A lower bound worked in full for H₂PBH⁻ with B–P at 2.6 Å, (4e, 4o)

The model geometry is planar Cs, with these bond lengths in Å: B–P 1.81; B–H1 1.23; P–H2 1.42; P–H3 1.47. Angles: H2–P–B 121°, H3–P–B 142°, H1–B–P 107°. Dihedral: H2–P–B–H1 180°. From there B–P is set to 2.6 Å, the pieces moving rigidly. H is the Coulomb Hamiltonian of 4 electrons in the 4 natural orbitals of a ¹A′ CASSCF/cc-pVDZ solution, with 10 inner orbitals (8 a′, 2 a″) kept full.

Orbitals (Cs labels; main atomic weights):
1 (a′): σ(B–P); P 3p 47%, P 3s 27%
2 (a′): on B; B 2s 66%, B 2p 31%
3 (a″): B 2pπ
4 (a′): σ*(B–P); B 2p 78%

With E_pq = Σ_σ a†_pσ a_qσ, and leaving out the constant energy of the nuclei and inner orbitals, H = Σ h_pq E_pq + ½ Σ (pq|rs)(E_pq E_rs − δ_qr E_ps). The integrals below, rounded to whole millihartrees (mEh), define this finite model, whose lower bounds say nothing about the continuum. Those not related to them by permutation symmetry are zero.
h₁₁ = −1107, h₂₂ = −1117, h₃₃ = −923, h₄₄ = −890, h₁₂ = −73, h₁₄ = −89, h₂₄ = −69
(11|11) = 415, (22|22) = 483, (33|33) = 489, (44|44) = 457, (11|22) = 245, (11|33) = 247, (11|44) = 287, (22|33) = 455, (22|44) = 439, (33|44) = 423
(12|12) = 12, (13|13) = 4, (14|14) = 43, (23|23) = 94, (24|24) = 86, (34|34) = 24
(11|12) = −2, (11|14) = −31, (11|24) = 52, (12|14) = 18, (12|22) = 30, (12|24) = 18, (12|33) = 28, (12|44) = 26, (13|23) = 7, (13|34) = 7, (14|22) = 69, (14|24) = 1, (14|33) = 67, (14|44) = 66, (22|24) = −15, (23|34) = 2, (24|33) = −7, (24|44) = −2

Enclose its lowest singlet energy E by a trial state and a certificate short enough to check.

Energy bounds are rounded outwards (lower ones down, upper ones up), and floors on eigenvalues and the certificate's constant are rounded down. Gaps come from the printed energies.

The determinant Φ with occupations |2200⟩ has E₀ = 2h₁₁ + 2h₂₂ + (11|11) + (22|22) + 4(11|22) − 2(12|12) = −2594. These orthogonal functions have its spin:
E₃₂²Φ/2, with coupling to Φ (23|23) = 94, lies −2h₂₂ + 2h₃₃ − (22|22) + (33|33) − 4(11|22) + 4(11|33) + 2(12|12) − 2(13|13) = 418 above it
E₄₂²Φ/2, with coupling to Φ (24|24) = 86, lies −2h₂₂ + 2h₄₄ − (22|22) + (44|44) − 4(11|22) + 4(11|44) + 2(12|12) − 2(14|14) = 534 above it
E₄₁²Φ/2, with coupling to Φ (14|14) = 43
On Φ and these, H − E₀ has the lower triangle [0; 94, 418; 86, 24, 534; 43, 0, 12, 1104]. The coefficients 1, −0.2, −0.14, −0.04 give E ≤ −2594 − 34.6888/1.0612 ≤ −2626.68. Full CI, which is numerically exact, gives E ≤ −2626.853, so the correlation energy E₀ − E is 32.853 mEh.

On 4 electrons, H is a sum over pairs of K = (h + h′)/3 + v, where h and h′ act on the pair's two electrons and v is their repulsion. A singlet has on average 3 singlet and 3 triplet pairs. Each costs at least K's lowest eigenvalue for its spin (the D condition). The normalized pair 11 has 2×(−1107)/3 + 415 = −323.0, and 12 has (−1107 − 1117)/3 + 245 ± 12. Here are K's blocks, as rounded lower triangles, each with a floor on its eigenvalues that was proved by exact elimination.
Singlet 11, 12, 14, 22, 24, 33, 44: [−323.0; −37.2, −484.3; −85.8, 47.0, −335.7; 12.0, 8.0, 25.5, −261.7; 25.5, 57.3, 2.7, −53.7, −144.0; 4.0, 9.9, 9.9, 94.0, 2.8, −126.3; 43.0, 1.4, 51.4, 86.0, −35.4, 24.0, −136.3] ≥ −509.0
Singlet 13, 23, 34: [−425.7; 10.7, −131.0; 44.3, −28.0, −157.3] ≥ −433.6
Triplet 12, 14, 24: [−508.3; 11.0, −421.7; −21.3, 0.7, −316.0] ≥ −512.1
Triplet 13, 23, 34: [−433.7; −3.3, −319.0; −30.3, 32.0, −205.3] ≥ −437.7
So E ≥ −3×509.0 − 3×512.1 = −3063.3, a gap of 1328% of the correlation energy.

Holes give the Q condition. The full shell has the Fock elements F₁₁ = −1107 + 415 + 2×245 − 12 + 2×247 − 4 + 2×287 − 43 = 807, F₂₂ = −1117 + 483 + 2×245 − 12 + 2×455 − 94 + 2×439 − 86 = 1452, F₃₃ = −923 + 489 + 2×247 − 4 + 2×455 − 94 + 2×423 − 24 = 1694, F₄₄ = −890 + 457 + 2×287 − 43 + 2×439 − 86 + 2×423 − 24 = 1712, F₁₂ = 55, F₁₄ = 193 and F₂₄ = −16, and the energy tr(h + F) = 1628. Its 4 holes have −F for h and the same repulsion, and form 3 singlet and 3 triplet pairs.
Singlet 11, 12, 14, 22, 24, 33, 44: [−123.0; −28.8, −496.0; −134.8, 75.3, −509.7; 12.0, 16.5, 25.5, −485.0; 25.5, 22.7, 8.7, −13.7, −529.7; 4.0, 9.9, 9.9, 94.0, 2.8, −640.3; 43.0, 1.4, 2.4, 86.0, 4.7, 24.0, −684.3] ≥ −721.2
Singlet 13, 23, 34: [−582.7; 16.7, −499.7; 9.7, 0.3, −688.3] ≥ −689.3
Triplet 12, 14, 24: [−520.0; 39.3, −595.7; 13.3, 6.7, −701.7] ≥ −702.9
Triplet 13, 23, 34: [−590.7; 2.7, −687.7; 4.3, 3.7, −736.3] ≥ −736.8
So E ≥ 1628 − 3×721.2 − 3×736.8 = −2746.0, a gap of 363%.

Subtracting squares first does better. Let γ_pq = ⟨E_pq⟩ and Γ_pq,rs = Σ_στ ⟨a†_pσ a†_qτ a_sτ a_rσ⟩ = Γ_qp,sr = Γ_rs,pq in a real state, so that ⟨H⟩ = Σ h_pq γ_pq + ½ Σ (pr|qs) Γ_pq,rs. ‖B‖² is ⟨B†B⟩ summed over any spin components, P†_pq = a†_p↑a†_q↓ + a†_q↑a†_p↓ (one term if p = q), T†_pq creates a normalized triplet pair, and σ_pq = a†_p σ a_q with Pauli's matrices.
s₁ = ‖P†₁₁ − 0.57P†₁₄ − 0.24P†₁₂ + 0.05P†₄₄‖² = 1.7675 − 1.3825γ₁₁ − 0.0576γ₂₂ − 0.3274γ₄₄ + 0.48γ₁₂ + 1.197γ₁₄ − 0.2736γ₂₄ + 0.5Γ₁₁,₁₁ + 0.0576Γ₁₂,₁₂ + 0.0576Γ₁₂,₂₁ + 0.3249Γ₁₄,₁₄ + 0.3249Γ₁₄,₄₁ + 0.00125Γ₄₄,₄₄ − 0.48Γ₁₁,₁₂ − 1.14Γ₁₁,₁₄ + 0.05Γ₁₁,₄₄ + 0.2736Γ₁₂,₁₄ + 0.2736Γ₁₂,₄₁ − 0.024Γ₁₂,₄₄ − 0.057Γ₁₄,₄₄
s₂ = ‖P†₂₂ + 0.21P†₃₃ + 0.18P†₁₁ + 0.15P†₄₄‖² = 1.099 − 0.0324γ₁₁ − γ₂₂ − 0.0441γ₃₃ − 0.0225γ₄₄ + 0.0162Γ₁₁,₁₁ + 0.5Γ₂₂,₂₂ + 0.02205Γ₃₃,₃₃ + 0.01125Γ₄₄,₄₄ + 0.18Γ₁₁,₂₂ + 0.0378Γ₁₁,₃₃ + 0.027Γ₁₁,₄₄ + 0.21Γ₂₂,₃₃ + 0.15Γ₂₂,₄₄ + 0.0315Γ₃₃,₄₄
s₃ = ‖P†₁₁ − 0.18P†₂₂ + 0.04P†₄₄ − 0.04P†₃₃‖² = 1.0356 − γ₁₁ − 0.0324γ₂₂ − 0.0016γ₃₃ − 0.0016γ₄₄ + 0.5Γ₁₁,₁₁ + 0.0162Γ₂₂,₂₂ + 0.0008Γ₃₃,₃₃ + 0.0008Γ₄₄,₄₄ − 0.18Γ₁₁,₂₂ − 0.04Γ₁₁,₃₃ + 0.04Γ₁₁,₄₄ + 0.0072Γ₂₂,₃₃ − 0.0072Γ₂₂,₄₄ − 0.0016Γ₃₃,₄₄
s₄ = ‖T†₁₄ + 0.81T†₁₂‖² = 4.9683 − 2.48415γ₁₁ − 0.98415γ₂₂ − 1.5γ₄₄ − 2.43γ₂₄ + 0.32805Γ₁₂,₁₂ − 0.32805Γ₁₂,₂₁ + 0.5Γ₁₄,₁₄ − 0.5Γ₁₄,₄₁ + 0.81Γ₁₂,₁₄ − 0.81Γ₁₂,₄₁
s₅ = ‖E₁₂ + 0.95E₂₄ + 0.18E₂₁ + 0.18E₄₂‖² = 0.0324γ₁₁ + 1.0324γ₂₂ + 0.9025γ₄₄ + 0.342γ₁₄ + 1.0324Γ₁₂,₂₁ + 0.9349Γ₂₄,₄₂ + 0.36Γ₁₁,₂₂ + 0.702Γ₁₂,₂₄ + 1.9648Γ₁₄,₂₂ + 0.342Γ₂₂,₄₄
s₆ = ‖E₂₃ + 0.4E₁₃ + 0.23E₃₂‖² = 0.0529γ₂₂ + 1.16γ₃₃ + 0.16Γ₁₃,₃₁ + 1.0529Γ₂₃,₃₂ + 0.184Γ₁₂,₃₃ + 0.8Γ₁₃,₃₂ + 0.46Γ₂₂,₃₃
s₇ = ‖σ₂₂ + 0.21σ₁₂‖² = 3.1323γ₂₂ − 0.0882Γ₁₂,₁₂ − 0.0441Γ₁₂,₂₁ − 3Γ₂₂,₂₂ − 1.26Γ₁₂,₂₂
s₈ = ‖P†₁₄ + 0.67P†₁₁ + 0.41P†₁₂ + 0.08P†₄₄‖² = 2.7915 − 1.617γ₁₁ − 0.1681γ₂₂ − 1.0064γ₄₄ − 0.5494γ₁₂ − 1.5γ₁₄ − 0.82γ₂₄ + 0.22445Γ₁₁,₁₁ + 0.1681Γ₁₂,₁₂ + 0.1681Γ₁₂,₂₁ + Γ₁₄,₁₄ + Γ₁₄,₄₁ + 0.0032Γ₄₄,₄₄ + 0.5494Γ₁₁,₁₂ + 1.34Γ₁₁,₁₄ + 0.0536Γ₁₁,₄₄ + 0.82Γ₁₂,₁₄ + 0.82Γ₁₂,₄₁ + 0.0656Γ₁₂,₄₄ + 0.16Γ₁₄,₄₄
s₉ = ‖E₁₂ − 0.93E₂₄ − 0.52E₂₁ − 0.11E₄₂‖² = 0.2704γ₁₁ + 1.0121γ₂₂ + 0.8649γ₄₄ + 0.9672γ₁₄ + 1.2704Γ₁₂,₂₁ + 0.877Γ₂₄,₄₂ − 1.04Γ₁₁,₂₂ + 0.7472Γ₁₂,₂₄ − 1.7456Γ₁₄,₂₂ + 0.2046Γ₂₂,₄₄
s₁₀ = ‖E₁₃ − 0.39E₂₃ − 0.05E₃₂‖² = 0.0025γ₂₂ + 1.1521γ₃₃ + Γ₁₃,₃₁ + 0.1546Γ₂₃,₃₂ − 0.1Γ₁₂,₃₃ − 0.78Γ₁₃,₃₂ + 0.039Γ₂₂,₃₃

In ⟨H⟩ − 211s₁ − 219s₂ − 151s₃ − 63.4s₄ − 28s₅ − 62.3s₆ − 13.2s₇ − 36s₈ − 13s₉ − 23.5s₁₀, these coefficients change:
constant: −1.7675×211 − 1.099×219 − 1.0356×151 − 4.9683×63.4 − 2.7915×36 ≥ −1185.49
γ₁₁: −1107 + 1.3825×211 + 0.0324×219 + 151 + 2.48415×63.4 − 0.0324×28 + 1.617×36 − 0.2704×13 ≈ −445.91
γ₂₂: −1117 + 0.0576×211 + 219 + 0.0324×151 + 0.98415×63.4 − 1.0324×28 − 0.0529×62.3 − 3.1323×13.2 + 0.1681×36 − 1.0121×13 − 0.0025×23.5 ≈ −899.27
γ₃₃: −923 + 0.0441×219 + 0.0016×151 − 1.16×62.3 − 1.1521×23.5 ≈ −1012.44
γ₄₄: −890 + 0.3274×211 + 0.0225×219 + 0.0016×151 + 1.5×63.4 − 0.9025×28 + 1.0064×36 − 0.8649×13 ≈ −720.93
γ₁₂: −146 − 0.48×211 + 0.5494×36 ≈ −227.5
γ₁₄: −178 − 1.197×211 − 0.342×28 + 1.5×36 − 0.9672×13 ≈ −398.72
γ₂₄: −138 + 0.2736×211 + 2.43×63.4 + 0.82×36 ≈ 103.31
Γ₁₁,₁₁: 207.5 − 0.5×211 − 0.0162×219 − 0.5×151 − 0.22445×36 ≈ 14.87
Γ₁₂,₁₂: 245 − 0.0576×211 − 0.32805×63.4 + 0.0882×13.2 − 0.1681×36 ≈ 207.16
Γ₁₂,₂₁: 12 − 0.0576×211 + 0.32805×63.4 − 1.0324×28 + 0.0441×13.2 − 0.1681×36 − 1.2704×13 ≈ −30.25
Γ₁₃,₃₁: 4 − 0.16×62.3 − 23.5 ≈ −29.47
Γ₁₄,₁₄: 287 − 0.3249×211 − 0.5×63.4 − 36 ≈ 150.75
Γ₁₄,₄₁: 43 − 0.3249×211 + 0.5×63.4 − 36 ≈ −29.85
Γ₂₂,₂₂: 241.5 − 0.5×219 − 0.0162×151 + 3×13.2 ≈ 169.15
Γ₂₃,₃₂: 94 − 1.0529×62.3 − 0.1546×23.5 ≈ 24.77
Γ₂₄,₄₂: 86 − 0.9349×28 − 0.877×13 ≈ 48.42
Γ₃₃,₃₃: 244.5 − 0.02205×219 − 0.0008×151 ≈ 239.55
Γ₄₄,₄₄: 228.5 − 0.00125×211 − 0.01125×219 − 0.0008×151 − 0.0032×36 ≈ 225.54
Γ₁₁,₁₂: −4 + 0.48×211 − 0.5494×36 ≈ 77.5
Γ₁₁,₁₄: −62 + 1.14×211 − 1.34×36 = 130.3
Γ₁₁,₂₂: 12 − 0.18×219 + 0.18×151 − 0.36×28 + 1.04×13 = 3.2
Γ₁₁,₃₃: 4 − 0.0378×219 + 0.04×151 ≈ 1.76
Γ₁₁,₄₄: 43 − 0.05×211 − 0.027×219 − 0.04×151 − 0.0536×36 ≈ 18.57
Γ₁₂,₁₄: 104 − 0.2736×211 − 0.81×63.4 − 0.82×36 ≈ −34.6
Γ₁₂,₂₂: 60 + 1.26×13.2 ≈ 76.63
Γ₁₂,₂₄: 36 − 0.702×28 − 0.7472×13 ≈ 6.63
Γ₁₂,₃₃: 14 − 0.184×62.3 + 0.1×23.5 ≈ 4.89
Γ₁₂,₄₁: 36 − 0.2736×211 + 0.81×63.4 − 0.82×36 ≈ 0.1
Γ₁₂,₄₄: 2 + 0.024×211 − 0.0656×36 ≈ 4.7
Γ₁₃,₃₂: 14 − 0.8×62.3 + 0.78×23.5 = −17.51
Γ₁₄,₂₂: 36 − 1.9648×28 + 1.7456×13 ≈ 3.68
Γ₁₄,₄₄: 132 + 0.057×211 − 0.16×36 ≈ 138.27
Γ₂₂,₃₃: 94 − 0.21×219 − 0.0072×151 − 0.46×62.3 − 0.039×23.5 ≈ 17.35
Γ₂₂,₄₄: 86 − 0.15×219 + 0.0072×151 − 0.342×28 − 0.2046×13 ≈ 42
Γ₃₃,₄₄: 24 − 0.0315×219 + 0.0016×151 ≈ 17.34
Sharing each, unrounded, among its equal moments gives new integrals, and a new K.
Singlet 11, 12, 14, 22, 24, 33, 44: [−267.53; 1.18, −271.48; −1.84, −0.03, −268.06; 3.20, 0.56, 2.60, −261.21; 25.46, 5.86, −10.92, 3.14, −52.65; 1.76, 3.46, 9.90, 17.35, 2.83, −195.86; 18.57, 3.33, 3.79, 42.00, 21.52, 17.34, −29.55] ≥ −272.31
Singlet 13, 23, 34: [−268.59; −18.67, −157.47; 7.55, 12.22, −130.79] ≥ −272.28
Triplet 12, 14, 24: [−210.99; −0.14, −208.35; 0.77, −12.92, −149.49] ≥ −211.07
Triplet 13, 23, 34: [−209.65; −1.16, −207.01; 6.45, −8.22, −178.79] ≥ −211.06
So E ≥ −1185.49 − 3×272.31 − 3×211.07 = −2635.63, a gap of 27%, and with the short trial state −2635.63 ≤ E ≤ −2626.68.

What each square buys, with the weights optimized afresh each time:
square | E ≥ with those up to it | E ≥ with all but it
s₁ | −2859 | −2803.4
s₂ | −2765.9 | −2712.2
s₃ | −2720.6 | −2737.0
s₄ | −2701.0 | −2701.3
s₅ | −2670.8 | −2689.8
s₆ | −2659.7 | −2660.1
s₇ | −2657.8 | −2657.8
s₈ | −2652.1 | −2654.6
s₉ | −2638.2 | −2652.1
s₁₀ | −2634.5 | −2638.2

A semidefinite program over all squares of aa, a†a† and a†a (DQG) certifies −2626.983 (a gap of 0.40%, in 0.03 s). Adding T1 and T2′, the sums of two squares of cubic operators whose three-electron terms cancel, gives −2626.854 (exact but for rounding).